Sums of squares for the gap of a 5-state chain with a matrix-product ground state

On an infinite chain with the states |0⟩, |1⟩, |2⟩, |3⟩, |4⟩, Ω has amplitudes ⋯A(s₁)A(s₂)⋯, where
A(0) = [[0,0,1], [0,−1,0], [1,0,2]]
A(1) = [[2,0,1], [0,0,0], [0,0,1]]
A(2) = [[0,1,0], [−2,0,1], [0,0,0]]
A(3) = [[0,1,0], [1,0,2], [0,1,0]]
A(4) = [[0,1,0], [−2,0,0], [0,−2,0]]
In H = Σhᵢ, each h projects 2 adjacent sites on the kernel of their density matrix in Ω. Bound the bulk gap Δ.

All bounds are rounded outwards (lower ones down, upper ones up). The percentage width comes from the printed bounds, as does the percentage after “at least”, which is rounded down.

The entries of A(s₁)A(s₂) give the 2-site states that occur in Ω:
(1,1): |00⟩ + |10⟩ + 4|11⟩ − 2|22⟩ + |23⟩ − 2|24⟩ − 2|32⟩ + |33⟩ − 2|34⟩ − 2|42⟩ + |43⟩ − 2|44⟩
(1,2): |03⟩ − 2|04⟩ + 2|12⟩ + 3|13⟩ − |20⟩ − |30⟩ − |40⟩
(1,3): 2|00⟩ + |01⟩ + 4|10⟩ + 3|11⟩ + |22⟩ + 2|23⟩ + |32⟩ + 2|33⟩ + |42⟩ + 2|43⟩
(2,1): 2|02⟩ − |03⟩ + 2|04⟩ + |20⟩ − 4|21⟩ + 2|30⟩ + 2|31⟩ − 4|41⟩
(2,2): |00⟩ − 2|22⟩ − |23⟩ − 4|24⟩ + |32⟩ + 3|33⟩ − 3|34⟩ − 2|42⟩ − 2|43⟩ − 2|44⟩
(2,3): −|02⟩ − 2|03⟩ − |21⟩ + 5|30⟩ + 3|31⟩ − 2|40⟩ − 2|41⟩
(3,1): 2|00⟩ + 2|01⟩ + |10⟩ − 2|32⟩ + |33⟩ − 2|34⟩ + 4|42⟩ − 2|43⟩ + 4|44⟩
(3,2): |02⟩ + 3|03⟩ − 3|04⟩ + |13⟩ − 2|14⟩ − |30⟩ + 2|40⟩
(3,3): 5|00⟩ + 3|01⟩ + 2|10⟩ + |11⟩ + |32⟩ + 2|33⟩ − 2|42⟩ − 4|43⟩
They span 9 of 25 dimensions. Products of length 2 span all 3×3 matrices and 3 sites have exactly 9 zero-energy states. So on any longer stretch those differ only by their end indices, and Ω is the infinite chain's only one. The range of h, split into the parts P that it does not mix, is the orthogonal complement, spanned by these vectors:
P₁: |10⟩ − |11⟩ − |22⟩ − |23⟩ − |32⟩ + |33⟩ + |34⟩ − |42⟩ + |43⟩ + |44⟩; |00⟩ − 2|01⟩ + |10⟩ − |11⟩ + |23⟩ − |33⟩ − |34⟩ − |42⟩ + |44⟩; 2|00⟩ − |10⟩ + |22⟩ − |23⟩ − |24⟩ − |33⟩ + |42⟩ + |43⟩ − |44⟩; |00⟩ + |01⟩ − |10⟩ − |11⟩ − |22⟩ + 2|23⟩ + |32⟩ − |33⟩ − |34⟩ + |43⟩; 2|10⟩ − 2|23⟩ − |24⟩ − 2|33⟩; |01⟩ + |10⟩ − 2|11⟩ + 2|23⟩ − |24⟩ − |32⟩ − |33⟩ − |44⟩; 2|01⟩ − |10⟩ + |11⟩ − |23⟩ − 2|24⟩ + |32⟩ − |33⟩ + |34⟩ + |43⟩ + |44⟩; |01⟩ − |10⟩ + 3|22⟩ − |23⟩ − |32⟩ + |33⟩ − |34⟩ − |42⟩ + |43⟩
P₂: |03⟩ + |12⟩ − |13⟩ + |20⟩ − |40⟩; |04⟩ + |13⟩ + |21⟩ + |31⟩ + |40⟩; |02⟩ − |03⟩ + |12⟩ − |14⟩ + |20⟩ + |21⟩; |02⟩ + |12⟩ + |14⟩ + |30⟩ + |40⟩ + |41⟩; |03⟩ + |04⟩ − |12⟩ + |13⟩ − |20⟩ + |30⟩ − |31⟩; |02⟩ − |12⟩ + |13⟩ + 2|20⟩ + |21⟩ − |40⟩; |02⟩ − |12⟩ − |30⟩ + 2|31⟩ − |40⟩ + |41⟩; |03⟩ − |13⟩ − |20⟩ + |21⟩ − |31⟩ − |40⟩ − 2|41⟩

The transfer map E(X) = ΣA(s)XA(s)ᵀ is [[4,2,3,2,2], [0,2,−1,1,3], [9,0,1,0,5], [0,1,−1,2,3], [1,2,5,2,5]] on X₁₁,X₁₃,X₂₂,X₃₁,X₃₃ and [[0,−3,3,−1], [−3,0,−1,3], [5,−1,−2,2], [−1,5,2,−2]] on X₁₂,X₂₁,X₂₃,X₃₂. From (x − 1)(x − 12)(x² + 3x − 8)(x² + x − 36)(x³ − x² − 19x + 63) = 0 its top eigenvalue is λ = 12, with left eigenvector L = [[4,0,2], [0,3,0], [2,0,5]] and right R = [[89,0,25], [0,126,0], [25,0,117]]. The next in modulus is −6.52, so the correlation length is 1.64.

One site has density matrix [[5167,3271,0,0,0], [3271,3545,0,0,0], [0,0,1623,699,918], [0,0,699,3609,−1842], [0,0,918,−1842,3084]]/17028. A single mode Σₓe^(ikx)(Oₓ − ⟨O⟩)Ω is orthogonal to Ω, so Δ is at most its energy f/S, where f and S are the Fourier sums over all x of ⟨O₀†HOₓ⟩ and of the connected Cₓ = ⟨O₀†Oₓ⟩. Cₓ and S come from unrounded values. The 9 best distinct bounds from the |s⟩⟨t|, with k the best multiple of π/2 or π/3 for each O:
O | ⟨O⟩ | C₀, C₁, C₂ | f | k | S | Δ ≤
|0⟩⟨0| | 0.303 | 0.211, 0.0459, 0.0117 | 0.243 + 0.0452 cos k | 0 | 0.334 | 0.863
|0⟩⟨1| | 0.192 | 0.171, 0.0193, 0.00548 | 0.1964 + 0.002409 cos k | 0 | 0.2223 | 0.895
|0⟩⟨3| | 0 | 401/1892, −0.0397, 0.0349 | 0.1946 − 0.001091 cos k | π | 0.4373 | 0.448
|0⟩⟨4| | 0 | 257/1419, −0.0163, 0.0142 | 0.2017 − 0.008604 cos k | π | 0.2694 | 0.781
|3⟩⟨0| | 0 | 0.303, −0.0397, 0.0349 | 0.261 + 0.0242 cos k | π | 0.529 | 0.448
|3⟩⟨1| | 0 | 0.208, 0, 0.0129 | 0.1725 + 0.02856 cos k | π | 0.2607 | 0.553
|4⟩⟨0| | 0 | 0.303, −0.0163, 0.0142 | 0.3111 + 0.04078 cos k | π | 0.3917 | 0.691
|4⟩⟨2| | 51/946 | 0.0924, 0.0119, 0.00357 | 0.0881 + 0.00763 cos k | 0 | 0.124 | 0.773
|4⟩⟨4| | 0.181 | 0.148, 0.00247, 0.00106 | 0.1383 + 0.002656 cos k | π | 0.1516 | 0.895
Optimizing a plane wave of one tensor B that replaces the A's on 1, 2, 3 sites (36, 180, 900 parameters, 6 s) gives Δ ≤ 0.0797, 0.0678, 0.0662 at k = π.

Lower bounds. Let εₘ be the least nonzero level of m consecutive terms with open ends. Terms more than 1 apart commute, so their products are ≥ 0, and ‖h‖ ≤ 1. Squaring the block and adding its translates, as Knabe did, then gives Δ ≥ (mεₘ − 1)/(m − 1), which no length below makes positive. More flexibly, a semidefinite program makes Σᵢⱼhᵢhⱼ/(m − |i − j|) − γΣhᵢ/m + Y⊗1 − 1⊗Y ≥ 0 on the block, where Y acts on the excited states of m − 1 terms, within each class of strings that they connect. Over all translates Y cancels and only distant products are missing, so H² ≥ γH and Δ ≥ γ.
m | largest matrix | εₘ ≥ | unknowns in Y | γ | seconds
2 | 63 | 0.0480 | 72 | fails (≈ −0.56) | 0.1
3 | 313 | 0.0696 | 3423 | 0.0141 | 15

What mattered at m = 3. Each version of that inequality is limited by a worst block state (uncertified), whose products at distance 0, 1, … add up to about the best γ, in units of its energy. With Y = 0 it has 14, 52, 34% of its energy on successive terms, whereas Y forces equal shares.
version | % of its energy in the leading parts of h | products by distance | γ
Y = 0 | P₂: 56, P₁: 44 | 1.000, −1.398, 0.051 | none
no products beyond distance 1 | P₂: 57, P₁: 43 | 1.000, −1.250 | none
full | P₂: 57, P₁: 43 | 1.0000, −1.0613, 0.0755 | 0.0141
The best trial state puts 31, 69% of its energy in P₁, P₂.

So 0.0141 ≤ Δ ≤ 0.0662, a width of 79% of the upper bound. The level ε₃ exceeds Δ by at least 5.1%. A ring of 6 sites has gap 0.0643 (uncertified).